Shooting with a truncated series for a linear-plus-quadratic potential in three dimensions

A particle in three dimensions has H = −∇² + V with V = r²/2 + r (ħ²/2m = 1). E₀ is its lowest energy. Enclose E₀ with a few terms of a Taylor series.

The ground state has no node, so work among radial states. Here ∇²ψ = ψ″ + 2ψ′/r, with weight r².

Solve (H − E)Pφ = 0 by a series P = Σcₙrⁿ with c₀ = 1, and cut it off, leaving (H − E)Pφ = Rφ. If P > 0 and R ≥ 0, Barta's inequality gives E₀ ≥ E. If R ≤ 0 up to a first zero of P, then Pφ cut off there is a trial state, and E₀ ≤ E.

With E = 5/2 and φ = e^(−r/2), n(n + 1)cₙ = ncₙ₋₁ − (11/4)cₙ₋₂ + cₙ₋₃ + (1/2)cₙ₋₄. So c₁ = 1/2, c₂ = (1 − 11/4)/6 = −7/24, c₃ = (−7/8 − 11/8 + 1)/12 = −5/48 and c₄ = (−5/12 + 77/96 + 1/2 + 1/2)/20 = 133/1920. Stopping there,
  P = 133r⁴/1920 − 5r³/48 − 7r²/24 + r/2 + 1 = (r − 2)²(133r²/1920 + 83r/480 + 59/480) + 3r/10 + 61/120 > 0
  R = 133r⁶/3840 + 11r⁵/640 − 3383r⁴/7680 + 227r³/384 = r³(r − 2)²(133r/3840 + 227/1536) + 61r⁵/7680 + 31r⁴/2560 ≥ 0
so E₀ ≥ 5/2 = 2.5.

With E = 4 and φ = e^(−3r/2), n(n + 1)cₙ = 3ncₙ₋₁ − (25/4)cₙ₋₂ + cₙ₋₃ + (1/2)cₙ₋₄. So c₁ = 3/2, c₂ = (9 − 25/4)/6 = 11/24 and c₃ = (33/8 − 75/8 + 1)/12 = −17/48. Stopping there,
  P(4) = 1 + 6 + 22/3 − 68/3 < 0
  −R = 17r⁵/96 + r⁴/8 − 219r³/64 + 491r²/96 = r²(r − 5/2)²(17r/96 + 1/96) + r²(r − 573/256)² + 7781r²/196608 ≥ 0 up to r = 4
so E₀ ≤ 4.

So 2.50 ≤ E₀ ≤ 4.00, a gap of 45% of the zero-point energy. Numerically (uncertified) E₀ ≈ 3.370. On the same scale the lower bound misses it by 26%, and the upper by 19%.